Density-matrix bounds for ClBeF as the Be–F bond stretches, (8e, 8o)

The model geometry is linear, with these bond lengths in Å: Be–F 1.39; Be–Cl 1.81. From there Be–F is set to r = 1.2, 1.39, 1.7, 2, 2.4, 2.8 and 3.5 Å, the pieces moving rigidly. At each point H is the Coulomb Hamiltonian of 8 electrons in the 8 natural orbitals of a ¹A₁ CASSCF/cc-pVDZ solution, with 11 inner orbitals (7 a₁, 2 b₁, 2 b₂) kept full. This finite model is defined by its integrals in double precision, and its lower bounds say nothing about the continuum.

Orbitals at 1.39 Å (C2v labels; main atomic weights; outer means beyond the valence shells):
1 (a₁): σ(Be–Cl); Cl 3p 68%, Cl 3s 14%
2 (a₁): σ on F; F 2p 84%, F 2s 8%
3 (b₁), 4 (b₂): F 2pπ
5 (a₁): partly outer F pσ
6 (b₁), 7 (b₂): partly outer F pπ
8 (a₁): σ*(Be–Cl); Be 2p 38%, Be 2s 25%, non-valence 26%

E(r) is H's lowest singlet eigenvalue, in millihartree (mEh) from −573.743 hartree. The correlation energy will mean its depth below the restricted Hartree–Fock solution of H that is reached from Φ, the closed-shell determinant of these orbitals with most weight in that state. How do the lower bounds hold up along this path, and do MP2 or coupled cluster fall below them?

Energy bounds are rounded outwards (lower ones down, upper ones up), and MP2, CCSD and CCSD(T) energies towards E. The bounds' gaps, and the percentages that follow, come from the printed numbers.

⟨H⟩ is linear in the one- and two-electron density matrices (the moments), so its minimum under conditions that every state obeys is a lower bound, here certified in interval arithmetic. The minimizing moments are called the optimum. With annihilators a, occupations n = a†a and their total N, ⟨B†B⟩ ≥ 0 for any linear combination B of monomials aa (D), a†a† (Q) or a†a (G). For aaa (T1) or a†aa (T2), the three-electron terms cancel in ⟨B†B + BB†⟩ ≥ 0. The moments are spin-invariant, and obey the sum rules ⟨X(N − 8)⟩ = ⟨XS_z⟩ = 0 for X = 1 or a†a.

Full CI gives the trial state Ψ (¹A₁), which is numerically exact, so the gaps below are the lower bounds' own slack.
r | natural occupations | weight of Φ | correlation energy | E ≤
1.2 Å | 1.99 1.98 1.98 1.98 0.02 0.02 0.02 0.01 | 0.97 | 101 | −64.027
1.39 Å | 1.99 1.98 1.98 1.98 0.02 0.02 0.02 0.01 | 0.97 | 107 | −106.543
1.7 Å | 1.99 1.98 1.98 1.97 0.03 0.02 0.02 0.01 | 0.96 | 113 | −73.953
2 Å | 1.99 1.98 1.98 1.96 0.04 0.02 0.02 0.01 | 0.96 | 116 | −14.134
2.4 Å | 1.99 1.98 1.98 1.94 0.06 0.02 0.02 0.01 | 0.95 | 121 | 59.233
2.8 Å | 1.99 1.99 1.99 1.82 0.18 0.01 0.01 0.01 | 0.89 | 135 | 111.265
3.5 Å | 1.99 1.99 1.99 1.37 0.63 0.01 0.01 0.01 | 0.68 | 186 | 145.185

Lower bounds, with each gap as a share of the correlation energy:
r | DQ | DQG | DQG+T1 | DQG+T1+T2
1.2 Å | −533 (464%) | −65.934 (1.9%) | −65.292 (1.3%) | −64.218 (0.19%)
1.39 Å | −611 (471%) | −108.538 (1.9%) | −107.926 (1.3%) | −106.772 (0.21%)
1.7 Å | −611 (475%) | −76.13 (1.9%) | −75.542 (1.4%) | −74.230 (0.25%)
2 Å | −558 (469%) | −16.81 (2.3%) | −15.976 (1.6%) | −14.426 (0.25%)
2.4 Å | −486 (451%) | 55.26 (3.3%) | 57.07 (1.8%) | 58.960 (0.23%)
2.8 Å | −524 (471%) | 104.96 (4.7%) | 108.33 (2.2%) | 111.037 (0.17%)
3.5 Å | −621 (412%) | 140.31 (2.6%) | 142.93 (1.2%) | 145.025 (0.086%)
mean seconds | 0.07 | 0.1 | 0.3 | 1.9

Next is the DQG optimum, uncertified. An eigenvalue is the least value of a condition's mean square over B with coefficients of norm 1 (– if above −10⁻⁵).
r | DQG gap | largest difference from Ψ's occupations | T1 eigenvalue | T2 eigenvalue | gap closed by T1
1.2 Å | 1.907 | 0.0010 | −0.0011 | −0.0015 | 34%
1.39 Å | 1.995 | 0.0011 | −0.0012 | −0.0017 | 31%
1.7 Å | 2.177 | 0.0019 | −0.0012 | −0.0020 | 27%
2 Å | 2.676 | 0.0037 | −0.0017 | −0.0027 | 31%
2.4 Å | 3.973 | 0.0074 | −0.0026 | −0.0047 | 46%
2.8 Å | 6.305 | 0.011 | −0.0042 | −0.0077 | 53%
3.5 Å | 4.875 | 0.022 | −0.0035 | −0.0053 | 54%

At 1.39 Å, Ψ has the leading weights |22220000⟩ 0.967, |22110110⟩ 0.0060, |21121100⟩ 0.0055 (digits are occupations of that point's natural orbitals, in order). The DQG optimum violates T1, for example on orbitals 1 [σ(Be–Cl)], 5 [partly outer F pσ] and 8 [σ*(Be–Cl)]. For B = a₈↑a₅↑a₁↓ (braces are anticommutators), {B†, B} = n₁↓n₅↑n₈↑ + (1−n₁↓)(1−n₅↑)(1−n₈↑) = 1 − n₁↓ − n₅↑ − n₈↑ + n₁↓n₅↑ + n₁↓n₈↑ + n₅↑n₈↑ has the rounded mean 0.0000 in Ψ, but −0.0007 in that optimum. Alone, this inequality gives E ≥ −108.488, closing 2.5% of the gap.

That optimum also violates T2, for example on orbitals 1 [σ(Be–Cl)], 3 [F 2pπ] and 8 [σ*(Be–Cl)]. For B = a†₃↓a₈↓a₁↑, {B†, B} = n₁↑(1−n₃↓)n₈↓ + (1−n₁↑)n₃↓(1−n₈↓) = n₃↓ − n₁↑n₃↓ + n₁↑n₈↓ − n₃↓n₈↓ has the mean 0.0002 in Ψ, but −0.0004 in that optimum. Alone, this inequality gives E ≥ −108.535, closing 0.2% of the gap.

At 2.8 Å, where the DQG gap is largest in mEh, Ψ has the leading weights |22220000⟩ 0.894, |22202000⟩ 0.082, |21211100⟩ 0.0040. The DQG optimum violates T1, for example on orbitals 1 [σ(Be–Cl)], 5 [σ*(Be–F)] and 8 [σ*(Be–Cl)]. For B = a₈↑a₅↑a₁↑, {B†, B} = n₁↑n₅↑n₈↑ + (1−n₁↑)(1−n₅↑)(1−n₈↑) = 1 − n₁↑ − n₅↑ − n₈↑ + n₁↑n₅↑ + n₁↑n₈↑ + n₅↑n₈↑ has the rounded mean 0.000 in Ψ, but −0.004 in that optimum. Alone, this inequality gives E ≥ 106.16, closing 19% of the gap.

That optimum also violates T2, for example on orbitals 1 [σ(Be–Cl)], 4 [σ(Be–F)] and 8 [σ*(Be–Cl)]. For B = a†₄↓a₈↑a₁↑, {B†, B} = n₁↑(1−n₄↓)n₈↑ + (1−n₁↑)n₄↓(1−n₈↑) = n₄↓ − n₁↑n₄↓ + n₁↑n₈↑ − n₄↓n₈↑ has the rounded mean 0.000 in Ψ, but −0.004 in that optimum. Alone, this inequality gives E ≥ 105.69, closing 12% of the gap.

At 3.5 Å, Ψ has the leading weights |22220000⟩ 0.676, |22202000⟩ 0.309, |21120110⟩ 0.0031. The DQG optimum violates T1, for example on orbitals 1 [σ(Be–Cl)], 5 [σ*(Be–F)] and 8 [σ*(Be–Cl)]. For B = a₈↑a₅↑a₁↑, {B†, B} = n₁↑n₅↑n₈↑ + (1−n₁↑)(1−n₅↑)(1−n₈↑) = 1 − n₁↑ − n₅↑ − n₈↑ + n₁↑n₅↑ + n₁↑n₈↑ + n₅↑n₈↑ has the rounded mean 0.000 in Ψ, but −0.003 in that optimum. Alone, this inequality, the better of two tried, gives E ≥ 140.93, closing 13% of the gap.

MP2, CCSD (iterated from the CISD amplitudes) and CCSD(T) are floating-point values for the same H, on the restricted Hartree–Fock solution that Φ relaxes to. A value below a lower bound is marked with the first rung that shows it. Unmarked values lie above E.
r | HOMO–LUMO gap (hartree) | MP2 | CCSD | CCSD(T)
1.2 Å | 1.32 | −59.8 | −63.33 | −63.75
1.39 Å | 1.25 | −102.9 | −105.73 | −106.20
1.7 Å | 1.14 | −71.3 | −72.96 | −73.52
2 Å | 1.03 | −12.18 | −13.01 | −13.64
2.4 Å | 0.82 | 61.3 | 60.58 | 59.82
2.8 Å | 0.48 | 123.3 | 113.7 | 111.379
3.5 Å | 0.26 | 192.8 | 149.5 | 119.8 < DQG
CCSD(T) is below this H's exact energy at 3.5 Å, by at least 145.025 − 119.8 = 25.225 mEh (14% of the correlation energy).

One point's lower bound and another's upper bound enclose E(3.5 Å) − E(1.39 Å), which the trial energies put at 251.728.
conditions | at least | at most | width over that
DQG | 140.31 − (−106.543) = 246.853 | 145.185 − (−108.538) = 253.723 | 2.7%
DQG+T1 | 142.93 − (−106.543) = 249.473 | 145.185 − (−107.926) = 253.111 | 1.4%
DQG+T1+T2 | 145.025 − (−106.543) = 251.568 | 145.185 − (−106.772) = 251.957 | 0.15%
DQG proves that 1.39 Å is the lowest of these points in this orbital space, whereas DQ cannot rule out 1.2 Å, 1.7 Å, 2 Å, 2.4 Å, 2.8 Å or 3.5 Å.